Gap of a frustration-free condensate with 5 modes

N bosons with annihilators a, b, c, d, e have the Hamiltonian H/N, where H = B₁†B₁ + B₂†B₂ + 2B₃†B₃ + B₄†B₄ + 2B₅†B₅ + B₆†B₆ + B₇†B₇ + B₈†B₈ and
B₁ = a² − ab
B₂ = a² − b²
B₃ = ab − b²
B₄ = 2ad − c²
B₅ = 4ae − cd
B₆ = 2bd − c²
B₇ = 4be − cd
B₈ = 2ce − d²
Bound the least nonzero level Δ as N → ∞.

All bounds are rounded outwards (lower ones down, upper ones up). The percentage width comes from the printed bounds.

H is a sum of positive terms hᵢⱼ, one for each pair of particles. On monomials in the creation operators it acts by differentiation, and is an integer matrix. It conserves n(c) + 2n(d) + 3n(e). Two particles: H = [[4,−1,−2], [−2,3,−4], [−2,−2,6]] on a²,ab,b²; H = [[4,0,−4], [0,4,−4], [−2,−2,4]] on ad,bd,c²; H = [[32,0,−8], [0,16,−4], [−8,−4,3]] on ae,be,cd; H = [[4,−4], [−2,2]] on ce,d²; and H = 0 on any other pair. So a pair term has norm at most 34.117.

Upper bounds. A condensate φ on which every B vanishes has zero energy. Move one boson to an eigenvector of the weighted sum of ∇B∇Bᵀ/|φ|². That state is an eigenstate of H/N up to an error of order 1/√N, so each nonzero eigenvalue x is at least Δ. A search for condensates with low x gave these examples. By amplitudes a:b:c:d:e,
0:0:0:0:1 has [[32,0,0,0,0], [0,16,0,0,0], [0,0,4,0,0], [0,0,0,0,0], [0,0,0,0,0]], x²(x − 4)(x − 16)(x − 32) = 0, so Δ ≤ 4.
1:1:0:0:0 has [[7,−7,0,0,0], [−7,7,0,0,0], [0,0,0,0,0], [0,0,0,8,0], [0,0,0,0,48]]/2, x²(x − 4)(x − 7)(x − 24) = 0, so Δ ≤ 4.
1:1:6:18:27 has [[24631,−7,−4320,−1224,864], [−7,12967,−2376,−576,432], [−4320,−2376,4176,−1668,432], [−1224,−576,−1668,1412,−504], [864,432,432,−504,192]]/1091, so Δ ≤ 3.950.
1:1:2:2:1 has [[55,−7,−32,−8,32], [−7,39,−24,0,16], [−32,−24,48,−12,−16], [−8,0,−12,36,−40], [32,16,−16,−40,64]]/11, x²(1331x³ − 29282x² + 199848x − 428640) = 0, so Δ ≤ 4.561.
1:1:4:8:8 has [[2311,−7,−640,−224,256], [−7,1287,−384,−96,128], [−640,−384,576,−192,32], [−224,−96,−192,312,−176], [256,128,32,−176,112]]/146, so Δ ≤ 4.245.

Lower bounds. H² sums products of pair terms that coincide (≥ 0), share one particle (T) or are disjoint (R ≥ 0). If T + tR ≥ κH for n particles and some fixed t, averaging over the n-subsets of N particles gives T + tR(n − 3)/(N − 3) ≥ κH(N − 2)/(n − 2). For large N the left side is at most H², so Δ ≥ κ/(n − 2). For n = 3, κ is the least generalized eigenvalue away from the zero mode. On the worst classes of connected states on which H acts:
a²c,abc,b²c: H = [[4,−1,−2], [−2,3,−4], [−2,−2,6]], T = [[0,0,0], [0,0,0], [0,0,0]], κ² = 0, κ = 0
a²d,abd,ac²,b²d,bc²: H = [[12,−1,−4,−2,0], [−2,11,−4,−4,−4], [−4,−2,4,0,0], [−2,−2,0,14,−4], [0,−2,0,−4,4]], T = [[96,−16,−28,−32,12], [−32,80,−20,−64,−12], [−28,−10,8,16,8], [−32,−32,16,128,−32], [12,−6,8,−32,8]], (κ − 4)(19κ³ − 268κ² + 24κ + 7536) = 0, κ = −4.574
a²e,abe,acd,b²e,bcd,c³: H = [[68,−1,−8,−2,0,0], [−2,51,−4,−4,−8,0], [−16,−4,7,0,0,−12], [−2,−2,0,38,−4,0], [0,−8,0,−8,7,−12], [0,0,−2,0,−2,12]], T = [[2560,−112,−316,−192,16,96], [−224,1312,−140,−320,−168,144], [−632,−140,104,48,48,−132], [−192,−160,24,896,−88,48], [32,−168,48,−176,56,−132], [32,24,−22,16,−22,96]], κ = −3.602
ace,ad²,bce,bd²,c²d: H = [[36,−4,0,0,−16], [−2,10,0,0,−4], [0,0,20,−4,−8], [0,0,−2,10,−4], [−8,−4,−4,−4,10]], T = [[320,−96,32,64,−160], [−48,64,16,0,−16], [32,32,144,−64,−72], [32,0,−32,64,−32], [−80,−16,−36,−32,82]], 66κ⁴ − 1807κ³ + 16944κ² − 60912κ + 58880 = 0, κ = 1.494
ade,bde,c²e,cd²: H = [[36,0,−4,−16], [0,20,−4,−8], [−2,−2,12,−4], [−8,−4,−4,8]], T = [[320,32,−96,−128], [32,144,−64,−56], [−48,−32,96,−8], [−64,−28,−8,50]], 64κ³ − 1469κ² + 10704κ − 25024 = 0, κ = 5.358
ae²,be²,cde,d³: H = [[64,0,−8,0], [0,32,−4,0], [−16,−8,7,−12], [0,0,−2,6]], T = [[2048,0,−288,96], [0,512,−80,48], [−576,−160,120,−84], [32,16,−14,24]], κ³ − 52κ² + 692κ − 1792 = 0, κ = 3.403
ce²,d²e: H = [[8,−4], [−4,2]], T = [[32,−16], [−16,8]], κ = 4
That proves nothing.
For n = 4, t = 1, κ is the least generalized eigenvalue away from the zero mode. On the worst classes of connected states on which H acts:
a³c,a²bc,ab²c,b³c: H = [[12,−2,−2,0], [−6,10,−6,−6], [−6,−6,12,−12], [0,−2,−4,18]], T + R = [[102,−26,−20,36], [−78,100,−58,−48], [−60,−58,154,−228], [36,−16,−76,240]], κ³ − 32κ² + 323κ − 1024 = 0, κ = 6.557
a³d,a²bd,a²c²,ab²d,abc²,b³d,b²c²: H = [[24,−2,−4,−2,0,0,0], [−6,22,−4,−6,−4,−6,0], [−6,−2,8,0,−1,0,−2], [−6,−6,0,24,−4,−12,−4], [0,−4,−2,−4,7,0,−4], [0,−2,0,−4,0,30,−4], [0,0,−2,−2,−2,−6,10]], T + R = [[486,−74,−88,−68,20,36,16], [−222,436,−56,−202,−56,−192,72], [−132,−28,48,32,0,24,−16], [−204,−202,64,538,−60,−516,−40], [60,−56,0,−60,40,96,−16], [36,−64,16,−172,32,768,−112], [24,36,−16,−20,−8,−168,64]], κ = 1.783
the 9 states connected to a³e: κ = −0.7796
the 9 states connected to a²ce: κ = −1.641
the 8 states connected to a²de: κ = 1.341
the 9 states connected to a²e²: κ = 6.830
That proves nothing.

Lower bounds on Δ as n grows. Knabe's version uses only the n-particle gap ε and the pair term's norm, and the other columns are κ/(n − 2):
n | largest matrix | gap ε of H ≥ | Knabe (ε − 34.117)/(n − 2) | t = 0 | t = 1 | t = 100 | seconds
3 | 6 | 2.682 | none | fails (≈ −4.6) | fails (≈ −4.6) | fails (≈ −4.6) | 0.04
4 | 9 | 6.716 | none | fails (≈ −1.3) | fails (≈ −0.82) | 0.756 | 0.07
5 | 15 | 10.89 | none | 0.0825 | 0.731 | 3.48 | 0.1
7 | 29 | 19.07 | none | 1.28 | 2.06 | 3.66 | 0.2
10 | 66 | 31.2 | none | 2.02 | 2.80 | 3.76 | 0.5
15 | 178 | 51.3 | 1.32 | 2.48 | 3.27 | 3.83 | 2

So 3.83 ≤ Δ ≤ 3.950, a width of 3.0% of the upper bound. A worst state (uncertified) at n = 15, t = 100 has mean composition 19:20:38:20:3%, against <1:<1:3:30:67% for the best condensate above.